An exciton in a dielectric quantum well

Both carriers lie in the midplane of a slab of width L = 1, with 3/2 times its surroundings' permittivity, so v = 1/r + 2Σ 0.2ⁿ/√(r² + n²) over n ≥ 1. In excitonic units the relative motion in the continuum plane has H = −½∇² + V, with V = −v. Enclose E, the second level with angular momentum m = 2.

Bounds are rounded outwards (lower ones down, upper ones up), and coefficients so as to lower each tangent and raise the parabola. Gaps and percentages come from the printed numbers.

On radial functions, with measure r dr, H = −½(d²/dr² + (1/r)d/dr) + 2/r² + V. Near 0, v ≈ 1/r + 0.4463, and far out v ≈ 1.5/r − 0.46875/r³. Since V ≥ −1.5/r, the Coulomb level with one node, n = 7/2, gives E ≥ −1.5²/(2·3.5²) = −9/98. V is convex in 1/r, so it lies above its tangent at r = 8.2, −0.0016 − 1.481/r. Hence E ≥ −0.0016 − 1.481²/(2·3.5²) ≥ −0.0912. V is concave in r², so it lies below the parabola −0.1403 + 0.0001825r² that touches at r = 16. Its frequency is ω = √0.000365, so E ≤ −0.1403 + 5ω ≤ −0.0447.

Some values, each from the unrounded v:
r | r·v | V | tangent | parabola
0.3 | 1.13 | −3.76 | −4.94 | −0.140
1 | 1.32 | −1.32 | −1.48 | −0.140
3 | 1.46 | −0.487 | −0.495 | −0.139
6 | 1.49 | −0.248 | −0.248 | −0.134
9 | 1.49 | −0.166 | −0.166 | −0.126
10 | 1.50 | −0.150 | −0.150 | −0.122
20 | 1.50 | −0.0749 | −0.0757 | −0.0673
30 | 1.50 | −0.0500 | −0.0510 | 0.0240
60 | 1.50 | −0.0250 | −0.0263 | 0.517

Temple's E ≥ ⟨H⟩ − variance/(ρ − ⟨H⟩) needs a floor ρ under all but two levels of m = 2. The tangent at r = 13, with n = 9/2, gives −0.0005 − 1.492²/(2·4.5²) ≥ −0.0555. That is used as ρ.

Lehmann's and Ritz's bounds from r² (1 + (α − 0.4)r)exp(−αr), with a geometric sequence of α chosen afresh in each row. The moments (uncertified) are Ritz's, and the variance is that of the mixture with the highest Temple bound. Gaps are relative to the binding at the best upper bound.
functions | first α | ratio | ⟨r⟩ | ⟨v⟩ | variance | lower | upper | gap/binding | seconds, given the α
2 | 0.39 | 1.5 | 10.9 | 0.182 | 3.8e-5 | −0.0900 | −0.0888 | 0.013 | 0.009
3 | 0.39 | 1.3 | 11.2 | 0.175 | 2.3e-5 | −0.08955 | −0.08899 | 0.0063 | 0.01
4 | 0.4 | 1.3 | 11.3 | 0.174 | 3.8e-7 | −0.089076 | −0.089063 | 1.5e-4 | 0.01
6 | 0.4 | 1.2 | 11.4 | 0.174 | 3.7e-8 | −0.08906574 | −0.08906505 | 7.7e-6 | 0.02
9 | 0.4 | 1.2 | 11.4 | 0.174 | 5.7e-9 | −0.089065156 | −0.089065076 | 9.0e-7 | 0.02

So −0.089065156 ≤ E ≤ −0.089065076. Half of the variance comes from r < 2.3 with two functions, and from r < 10 with 9. Relative to the binding energy, the earlier lower bounds fall short of the best upper one by 3.1% (Coulomb) and 2.4% (tangent).

Varying L:
L | tangent | parabola | lower | upper
0.35 | −0.0919 | −0.0448 | −0.091325 | −0.091324
0.7 | −0.0916 | −0.0447 | −0.090205 | −0.090204
1 | −0.0912 | −0.0447 | −0.089066 | −0.089065
1.4 | −0.0906 | −0.0446 | −0.087485 | −0.087484
2.8 | −0.0872 | −0.0441 | −0.082372 | −0.082371